Ground-state positivity for a cluster–Ising model on a single bond

Each site has a spin ½ with Pauli matrices X, Y, Z, and a string is a product of these. Without a trial state, bound ⟨O⟩ from below in every ground state, for
  (a) H = −4X₁Z₂ − 4Z₁X₂ − 3X₁X₂
    O = X₁Z₂
  (b) H = −3X₁Z₂ − 3Z₁X₂ − X₁X₂
    O = Z₁X₂
  (c) H = −X₁Z₂ − Z₁X₂ − 4Z₁Z₂
    O = Z₁Z₂
  (d) H = −X₁Z₂ − Z₁X₂ + 3Z₁Z₂
    O = Z₁X₂

Lower bounds are rounded down. Percentages come from the rounded numbers as printed.

(a) No operator A can lower a ground state's energy E₀, so ⟨A†[H, A]⟩ = ⟨A†(H − E₀)A⟩ ≥ 0. Write Re for the Hermitian part. Squares have nonnegative means in any state. A commutator with H has mean 0 in any eigenstate. Take
  A₁ = 3Z₁ − 3iY₁Z₂ − iY₁X₂
    [H, A₁] = 24iY₁Z₂ − 30Z₁ + 8X₁ + 18iY₁X₂
    Re(A₁†[H, A₁]) = −180 + 162X₁Z₂ + 8Z₁X₂ + 84X₁X₂ + 24Z₁Z₂
  A₂ = 9X₁X₂ + 8Z₁Z₂ + 2X₁Z₂
    [H, A₂] = 4iY₂ − 8iY₁
    Re(A₂†[H, A₂]) = −100X₁Z₂ + 104Z₁X₂ + 8X₁X₂ + 16Z₁Z₂
  A₃ = 9X₁Z₂ − 8X₁X₂ − 6Y₁Y₂ − 11iY₂
    A₃†A₃ = 302 − 108Z₁X₂ − 198X₁X₂ − 96Z₁Z₂ − 176X₁Z₂
  i[H, Y₂]/2 = −4X₁X₂ + 4Z₁Z₂ + 3X₁Z₂, whose mean is 0
Let W = 5Re(A₁†[H, A₁]) + 2Re(A₂†[H, A₂]) + 2A₃†A₃ + 10(i[H, Y₂]/2), and compare it with O term by term:
operator | coefficient in W | in 288·O
X₁Z₂ | 5·162 + 2·(−100) + 2·(−176) + 10·3 = 288 | 288
Z₁X₂ | 5·8 + 2·104 + 2·(−108) = 32 | 0
X₁X₂ | 5·84 + 2·8 + 2·(−198) + 10·(−4) = 0 | 0
Z₁Z₂ | 5·24 + 2·16 + 2·(−96) + 10·4 = 0 | 0
1 | 5·(−180) + 2·302 = −296 | 0
So 288·O = W + 296 − 32Z₁X₂. As ⟨W⟩ ≥ 0 and no string's mean exceeds 1 in size, ⟨O⟩ ≥ (296 − 32)/288 = 11/12 ≥ 0.9166.

Numerically (uncertified) the mean is 0.936, of which the bound proves 98%.

(b) Take
  A₁ = 6X₁X₂ + 6Z₁Z₂ + Z₁X₂
    [H, A₁] = 2iY₁
    Re(A₁†[H, A₁]) = −12Z₁X₂ + 12X₁Z₂ + 2X₁X₂
  A₂ = 6Z₂ − 6iZ₁Y₂ − iX₁Y₂
    [H, A₂] = 6X₂ + 36iZ₁Y₂ − 38Z₂ + 12iX₁Y₂
    Re(A₂†[H, A₂]) = −456 + 6X₁Z₂ + 444Z₁X₂ + 110X₁X₂ + 36Z₁Z₂
  A₃ = 3 − 2X₁Z₂ − 6X₁X₂ − 6iY₁
    A₃†A₃ = 85 − 12X₁Z₂ − 36X₁X₂ − 24Z₁Z₂ − 72Z₁X₂
  i[H, Y₁]/2 = 3Z₁Z₂ − 3X₁X₂ + Z₁X₂, whose mean is 0
Let W = 4Re(A₁†[H, A₁]) + 2Re(A₂†[H, A₂]) + 5A₃†A₃ + 16(i[H, Y₁]/2):
operator | in W | in 496·O
Z₁X₂ | 4·(−12) + 2·444 + 5·(−72) + 16 = 496 | 496
X₁Z₂ | 4·12 + 2·6 + 5·(−12) = 0 | 0
X₁X₂ | 4·2 + 2·110 + 5·(−36) + 16·(−3) = 0 | 0
Z₁Z₂ | 2·36 + 5·(−24) + 16·3 = 0 | 0
1 | 2·(−456) + 5·85 = −487 | 0
So 496·O = W + 487. As ⟨W⟩ ≥ 0, ⟨O⟩ ≥ 487/496 ≥ 0.9818.

Numerically the mean is 0.986, of which the bound proves over 99%.

(c) Take
  A₁ = 5Y₁ − 6iX₁Z₂ + iX₁X₂
    [H, A₁] = −10iZ₁Z₂ + 2Y₂ + 10iX₁X₂ − 46Y₁ + 40iX₁Z₂
    Re(A₁†[H, A₁]) = −460 + 52X₁Z₂ + 20Y₁Y₂ + 4Z₁X₂ + 476Z₁Z₂ + 12X₁X₂
  i[H, Y₁]/2 = Z₁Z₂ − X₁X₂ − 4X₁Z₂, whose mean is 0
  i[H, Y₂]/2 = −X₁X₂ + Z₁Z₂ − 4Z₁X₂, whose mean is 0
Let W = Re(A₁†[H, A₁]) + 13(i[H, Y₁]/2) + (i[H, Y₂]/2):
operator | in W | in 490·O
Z₁Z₂ | 476 + 13 + 1 = 490 | 490
X₁Z₂ | 52 + 13·(−4) = 0 | 0
Y₁Y₂ | 20 | 0
Z₁X₂ | 4 − 4 = 0 | 0
X₁X₂ | 12 + 13·(−1) − 1 = −2 | 0
1 | −460 | 0
So 490·O = W + 460 − 20Y₁Y₂ + 2X₁X₂. Thus ⟨O⟩ ≥ (460 − 20 − 2)/490 = 219/245 ≥ 0.8938.

Numerically the mean is 0.894, of which the bound proves over 99%.

(d) Take
  A₁ = X₁ + 10iY₁X₂ + 8Z₂
    [H, A₁] = 16iZ₁Y₂ − 20X₁ − 2iY₁X₂ + 6iY₁Z₂
    Re(A₁†[H, A₁]) = −40 − 320X₁Z₂ + 32Y₁Y₂ + 330Z₁X₂ − 6Z₁Z₂
  A₂ = 3Y₂ − 8iZ₁Z₂ − 9iX₁X₂ + 3iZ₁X₂
    [H, A₂] = 6iX₁X₂ − 2Y₁ − 20Y₂ − 6iZ₁Z₂ − 18iZ₁X₂
    Re(A₂†[H, A₂]) = −120 + 182X₁Z₂ − 12Y₁Y₂ − 124Z₁X₂ − 114Z₁Z₂ + 6X₁X₂
  A₃ = 7 − 2X₁Z₂ + 7Z₁Z₂ − 2iY₂
    A₃†A₃ = 106 − 28X₁Z₂ + 98Z₁Z₂ + 8X₁X₂ − 28Z₁X₂
  i[H, Y₂]/2 = −X₁X₂ + Z₁Z₂ + 3Z₁X₂, whose mean is 0
Let W = 10Re(A₁†[H, A₁]) + 21Re(A₂†[H, A₂]) + 22A₃†A₃ + 294(i[H, Y₂]/2):
operator | in W | in 962·O
Z₁X₂ | 10·330 + 21·(−124) + 22·(−28) + 294·3 = 962 | 962
X₁Z₂ | 10·(−320) + 21·182 + 22·(−28) = 6 | 0
Y₁Y₂ | 10·32 + 21·(−12) = 68 | 0
Z₁Z₂ | 10·(−6) + 21·(−114) + 22·98 + 294 = −4 | 0
X₁X₂ | 21·6 + 22·8 + 294·(−1) = 8 | 0
1 | 10·(−40) + 21·(−120) + 22·106 = −588 | 0
So 962·O = W + 588 − 6X₁Z₂ − 68Y₁Y₂ + 4Z₁Z₂ − 8X₁X₂. Thus ⟨O⟩ ≥ (588 − 6 − 68 − 4 − 8)/962 = 251/481 ≥ 0.5218.

Numerically the mean is 0.555, of which the bound proves 94%.